Building a superpotential for a potential that changes its power in two dimensions, one function at a time

In the continuum in two dimensions, H = −∇² + V(r) (ħ = 1, mass ½), with V(r) = 4r³/(1 + r). Bound the lowest level E with m = 0 and with |m| = 1 by factorizing H. Errors are relative to the kinetic energy.

Bounds are rounded outwards (lower ones down, upper ones up). Errors come from the printed numbers, unless stated otherwise; those marked "under" are worst cases, rounded up.

For m = 0 and any φ(r), let A = d/dr − 1/(2r) + φ. On reduced radial functions H = A†A + L, where L = V + φ′ + φ/r − φ², so E ≥ inf L (Barta), as A†A ≥ 0. If the solution of Au = 0 has a finite norm and energy, it gives the upper bound ⟨L⟩. Maximizing inf L is a convex problem. Of 33 candidate terms, each step adds the one that does best and can be rounded and proved in interval arithmetic, with near ties going to the shorter formula. A few of the others, picked by rank, are compared with it, using unrounded and uncertified optima. The tables give each step's bounds, L at a few radii, and the time to round and prove the lower bound. Errors are measured from the middle of the node count's interval.

1. Alone, r leaves an error of 9.3%. Using r/√(4 + r²) instead would make it 2.5 times as large, and using r/(4 + r²) instead would make it 3.9 times as large. With φ = 1.5r, L = 3 − 2.25r² + 4r³/(1 + r) ≥ 2.69, tightest at r ≈ 0.78. Here u = √r exp(−0.75r²).
2. Adding r/√(1 + r²) removes 96% of the error. That gain would be 96% as large with r/(1 + r²), under 1% with e^(−r) and under 1% with a constant. With φ = 1.876r − 0.4374r/√(1 + r²), L = 3.752 − 3.519376r² − 0.8748/√(1 + r²) + 1.6411248r²/√(1 + r²) + 4r³/(1 + r) − 0.19131876r²/(1 + r²) + 0.4374r²/(1 + r²)^(3/2) ≥ 2.8297, tightest at r ≈ 0.54 and 1.3. Here u = √r exp(0.4374√(1 + r²) − 0.938r²).
3. Adding r e^(−0.5r) removes 58% of the error. That gain would be 93% as large with r/√(0.04 + r²), under 1% with e^(−r) and under 1% with a constant. With φ = 1.876r − 0.31r/√(1 + r²) − 0.1494r e^(−0.5r), L = 3.752 − 3.519376r² − 0.62/√(1 + r²) + 1.16312r²/√(1 + r²) + 4r³/(1 + r) − 0.2988e^(−0.5r) + 0.0747r e^(−0.5r) + 0.5605488r²e^(−0.5r) − 0.0961r²/(1 + r²) − 0.092628r²e^(−0.5r)/√(1 + r²) + 0.31r²/(1 + r²)^(3/2) − 0.02232036r²e^(−r) ≥ 2.833, tightest at r ≈ 0, 0.56 and 1.3.
4. Adding r e^(−5r) removes 79% of the error. That gain would be 93% as large with √r. With φ = 1.88r − 0.12r/√(1 + r²) − 0.3779r e^(−0.5r) + 0.0354r e^(−5r), φ′ = 1.88 − 0.12/(1 + r²)^(3/2) + 0.18895(r − 2)e^(−0.5r) + 0.0354(1 − 5r)e^(−5r) and L ≥ 2.83492, tightest at r ≈ 0.64.
5. Adding r/(0.25 + r²) removes 98% of the error. That gain would be 99% as large with r e^(−r). With φ = 1.87908r − 0.1106r/√(1 + r²) − 0.386435r e^(−0.5r) + 0.03869r e^(−5r) − 0.0007484r/(0.25 + r²), φ′ = 1.87908 − 0.1106/(1 + r²)^(3/2) + 0.1932175(r − 2)e^(−0.5r) + 0.03869(1 − 5r)e^(−5r) + 0.0029936(1 + 2r)(2r − 1)/(1 + 4r²)² and L ≥ 2.8354219, tightest at r ≈ 0.15, 0.51, 1.0 and 1.8.

A validated node count gives 2.83543172 < E < 2.83543173, with a kinetic energy near 1.57.
step | lower | error | upper | error | L(0.06) | L(0.33) | L(0.67) | L(1.1) | L(2) | time
1 | 2.69 | 9.3% | 2.8413 | 0.37% | 2.99 | 2.86 | 2.71 | 2.81 | 4.67 | 8 ms
2 | 2.8297 | 0.37% | 2.8354360 | 0.00027% | 2.8737 | 2.8378 | 2.8311 | 2.8324 | 2.8891 | 50 ms
3 | 2.833 | 0.15% | 2.8354330 | 0.000081% | 2.8421 | 2.8372 | 2.8335 | 2.8338 | 2.8754 | 0.1 s
4 | 2.83492 | 0.033% | 2.835431741 | under 2×10⁻⁶% | 2.83654 | 2.83604 | 2.83493 | 2.83536 | 2.83511 | 0.2 s
5 | 2.8354219 | 0.00063% | 2.835431723 | under 5×10⁻⁷% | 2.8354451 | 2.8354327 | 2.8354309 | 2.8354237 | 2.835589 | 0.3 s

Refitting without one term multiplies the final unrounded error by 21000 (r), 200 (r/√(1 + r²)), 260 (r e^(−0.5r)), 200 (r e^(−5r)) and 52 (r/(0.25 + r²)). At step 2 the dual optimum (uncertified), the lowest-energy distribution that these terms can't rule out, puts probabilities 0.7737 and 0.2263 at r ≈ 0.545 and 1.34. Its ⟨r⟩ ≈ 0.725 and ⟨V⟩ ≈ 1.26 compare with the true 0.710 and 1.26.

For |m| = 1, L = V + φ′ + 3φ/r − φ².

1. Alone, r leaves an error of 4.3%. Using r/√(25 + r²) instead would make it 1.6 times as large, and using r/(25 + r²) instead would make it 2.1 times as large. With φ = 1.6r, L = 6.4 − 2.56r² + 4r³/(1 + r) ≥ 5.83, tightest at r ≈ 1.1. Here u = r^(3/2) exp(−0.8r²).
2. Adding r/(4 + r²) removes 86% of the error. That gain would be 90% as large with r e^(−0.5r). With φ = 1.87r − 1.28r/(4 + r²), L = 7.48 − 3.4969r² + 4r³/(1 + r) − 5.12/(4 + r²) + 4.7872r²/(4 + r²) + 0.9216r²/(4 + r²)² ≥ 5.953, tightest at r ≈ 1.0. Here u = r^(3/2) (4 + r²)^(0.64) exp(−0.935r²).
3. Adding r/√(0.25 + r²) removes 89% of the error. That gain would be 77% as large with r/(0.25 + r²). With φ = 1.865r − 1.017r/(4 + r²) − 0.0588r/√(0.25 + r²), φ′ = 1.865 + 1.017(2 + r)(r − 2)/(4 + r²)² − 0.1176/(1 + 4r²)^(3/2) and L ≥ 5.9704, tightest at r ≈ 1.0 and 2.0.

A validated node count gives 5.97265689 < E < 5.97265690, with a kinetic energy near 3.28.
step | lower | error | upper | error | L(0.3) | L(0.65) | L(1) | L(1.4) | L(2) | time
1 | 5.83 | 4.3% | 5.9771 | 0.14% | 6.25 | 5.98 | 5.84 | 5.96 | 6.83 | 10 ms
2 | 5.953 | 0.60% | 5.972713 | 0.0017% | 6.107 | 5.988 | 5.953 | 5.966 | 5.970 | 30 ms
3 | 5.9704 | 0.069% | 5.97265722 | 9.9×10⁻⁶% | 5.9760 | 5.9755 | 5.9706 | 5.9726 | 5.9705 | 0.1 s

At step 2 the dual optimum (uncertified), the lowest-energy distribution that these terms can't rule out, puts probabilities 0.963 and 0.037 at r ≈ 0.999 and 2.63. Its ⟨r⟩ ≈ 1.06 and ⟨V⟩ ≈ 2.66 compare with the true 1.04 and 2.69.

These factorizations alone put the excitation energy between 3.1349 and 3.1373.